Sums of squares for the gap of a 5-state chain with a matrix-product ground state

On an infinite chain with the states |0⟩, |1⟩, |2⟩, |3⟩, |4⟩, Ω has amplitudes ⋯A(s₁)A(s₂)⋯, where
A(0) = [[1,0,−1], [0,−1,0], [−1,0,1]]
A(1) = [[1,0,1], [0,1,0], [−1,0,−1]]
A(2) = [[1,0,−1], [0,1,0], [1,0,−1]]
A(3) = [[0,1,0], [−1,0,1], [0,1,0]]
A(4) = [[0,1,0], [1,0,1], [0,−1,0]]
In H = Σhᵢ, each h projects 2 adjacent sites on the kernel of their density matrix in Ω. Bound the bulk gap Δ.

All bounds are rounded outwards (lower ones down, upper ones up). The percentage width comes from the printed bounds.

The entries of A(s₁)A(s₂) give the 2-site states that occur in Ω:
(1,1): 2|00⟩ + 2|01⟩ + 2|12⟩ + 2|20⟩ + 2|21⟩ − |33⟩ + |34⟩ − |43⟩ + |44⟩
(1,2): 2|04⟩ + 2|13⟩ + 2|24⟩ − |30⟩ + |31⟩ + |32⟩ − |40⟩ + |41⟩ + |42⟩
(1,3): −2|00⟩ + 2|01⟩ − 2|12⟩ − 2|20⟩ + 2|21⟩ + |33⟩ + |34⟩ + |43⟩ + |44⟩
(2,1): |03⟩ − |04⟩ − |13⟩ + |14⟩ − |23⟩ + |24⟩ − 2|30⟩ − 2|31⟩ + 2|42⟩
(2,2): |00⟩ − |01⟩ − |02⟩ − |10⟩ + |11⟩ + |12⟩ − |20⟩ + |21⟩ + |22⟩ − 2|34⟩ + 2|43⟩
(2,3): −|03⟩ − |04⟩ + |13⟩ + |14⟩ + |23⟩ + |24⟩ + 2|30⟩ − 2|31⟩ − 2|42⟩
(3,1): −2|00⟩ − 2|01⟩ − 2|12⟩ + 2|20⟩ + 2|21⟩ − |33⟩ + |34⟩ + |43⟩ − |44⟩
(3,2): −2|04⟩ − 2|13⟩ + 2|24⟩ − |30⟩ + |31⟩ + |32⟩ + |40⟩ − |41⟩ − |42⟩
(3,3): 2|00⟩ − 2|01⟩ + 2|12⟩ − 2|20⟩ + 2|21⟩ + |33⟩ + |34⟩ − |43⟩ − |44⟩
They span 9 of 25 dimensions. Products of length 2 span all 3×3 matrices and 3 sites have exactly 9 zero-energy states. So on any longer stretch those differ only by their end indices, and Ω is the infinite chain's only one. The range of h, split into the parts P that it does not mix, is the orthogonal complement, spanned by these vectors:
P₁: |00⟩ − |12⟩; |02⟩ − |10⟩; |02⟩ + |11⟩; |02⟩ + |22⟩; |01⟩ − |02⟩ − 2|44⟩; |02⟩ − |20⟩ − 2|33⟩; |00⟩ − |21⟩ + 2|34⟩ + 2|43⟩; |00⟩ + 2|02⟩ + |10⟩ − |11⟩ − |22⟩ + 2|43⟩
P₂: |03⟩ + |23⟩; |40⟩ + |41⟩; |03⟩ − |04⟩ + |13⟩ − |14⟩; |03⟩ − |23⟩ − |40⟩ − |42⟩; |13⟩ − |23⟩ + |40⟩ − |41⟩; |30⟩ + |32⟩ + |40⟩ + |42⟩; |03⟩ − |04⟩ + |13⟩ + |14⟩ + |31⟩ − |32⟩; |04⟩ − |13⟩ − |23⟩ + |24⟩ + |30⟩ − |32⟩

The transfer map E(X) = ΣA(s)XA(s)ᵀ is [[3,−1,2,−1,3], [−1,−1,0,−1,−1], [2,0,3,0,2], [−1,−1,0,−1,−1], [3,−1,2,−1,3]] on X₁₁,X₁₃,X₂₂,X₃₁,X₃₃ and [[1,0,2,1], [0,1,1,2], [−2,1,−3,0], [1,−2,0,−3]] on X₁₂,X₂₁,X₂₃,X₃₂. From (x + 2)²x⁴(x − 8)(x² + x − 4) = 0 its top eigenvalue is λ = 8, with left eigenvector L = [[5,0,−1], [0,4,0], [−1,0,5]] and right R = [[5,0,−1], [0,4,0], [−1,0,5]]. The next in modulus is −2.56, so the correlation length is 0.878.

One site has density matrix [[10,−1,−1,0,0], [−1,7,1,0,0], [−1,1,7,0,0], [0,0,0,5,0], [0,0,0,0,5]]/34. A single mode Σₓe^(ikx)(Oₓ − ⟨O⟩)Ω is orthogonal to Ω, so Δ is at most its energy f/S, where f and S are the Fourier sums over all x of ⟨O₀†HOₓ⟩ and of the connected Cₓ = ⟨O₀†Oₓ⟩. Cₓ and S come from unrounded values. The 9 best distinct bounds from the |s⟩⟨t|, with k the best multiple of π/2 or π/3 for each O:
O | ⟨O⟩ | C₀, C₁, C₂ | f | k | S | Δ ≤
|0⟩⟨0| | 5/17 | 60/289, 229/4624, −0.00792 | 0.267 + 0.130 cos k | 2π/3 | 733/4199 | 1.16
|0⟩⟨3| | 0 | 5/34, −3/136, 1/272 | 0.192 − 0.0192 cos k | π | 41/204 | 1.06
|1⟩⟨0| | −1/34 | 339/1156, 13/4624, 19/36992 | 0.328 − 0.00137 cos k | 0 | 347/1156 | 1.09
|1⟩⟨1| | 7/34 | 189/1156, −179/4624, 0.0123 | 0.1618 − 0.01274 cos k | π | 245/884 | 0.630
|1⟩⟨4| | 0 | 5/34, 0, −1/272 | 0.1383 − 0.002118 cos k | π/2 | 89/578 | 0.899
|3⟩⟨0| | 0 | 5/17, −3/136, 1/272 | 0.390 − 0.00120 cos k | π | 71/204 | 1.13
|3⟩⟨2| | 0 | 7/34, 0, −1/272 | 0.209 − 0.000972 cos k | π/2 | 123/578 | 0.983
|3⟩⟨3| | 5/34 | 145/1156, 1/2312, 59/18496 | 0.1594 + 0.004325 cos k | π | 9/68 | 1.18
|3⟩⟨4| | 0 | 5/34, −1/68, 0 | 0.213 − 0.0149 cos k | π | 3/17 | 1.30
Optimizing a plane wave of one tensor B that replaces the A's on 1, 2, 3 sites (36, 180, 900 parameters, 7 s) gives Δ ≤ 0.254, 0.241, 0.240 at k = π.

Lower bounds. Let εₘ be the least nonzero level of m consecutive terms with open ends. Terms more than 1 apart commute, so their products are ≥ 0, and ‖h‖ ≤ 1. Squaring the block and adding its translates, as Knabe did, then gives Δ ≥ (mεₘ − 1)/(m − 1), which no length below makes positive. More flexibly, a semidefinite program makes Σᵢⱼhᵢhⱼ/(m − |i − j|) − γΣhᵢ/m + Y⊗1 − 1⊗Y ≥ 0 on the block, where Y acts on the excited states of m − 1 terms, within each class of strings that they connect. Over all translates Y cancels and only distant products are missing, so H² ≥ γH and Δ ≥ γ.
m | largest matrix | εₘ ≥ | unknowns in Y | γ | seconds
2 | 63 | 0.2329 | 72 | fails (≈ −0.23) | 0.06
3 | 313 | 0.2328 | 3422 | 0.220 | 15

What mattered at m = 3. Each version of that inequality is limited by a worst block state (uncertified), whose products at distance 0, 1, … add up to about the best γ, in units of its energy. With Y = 0 it has 24, 52, 24% of its energy on successive terms, whereas Y forces equal shares.
version | % of its energy in the leading parts of h | products by distance | γ
Y = 0 | P₁: 51, P₂: 49 | 1.000, −1.155, 0.043 | none
no products beyond distance 1 | P₂: 51, P₁: 49 | 1.000, −1.034 | none
full | P₂: 61, P₁: 39 | 1.000, −0.835, 0.056 | 0.220
The best trial state puts 37, 63% of its energy in P₁, P₂ (averaged over 2 degenerate ones).

So 0.220 ≤ Δ ≤ 0.240, a width of 8.3% of the upper bound. A ring of 6 sites has gap 0.240 (uncertified).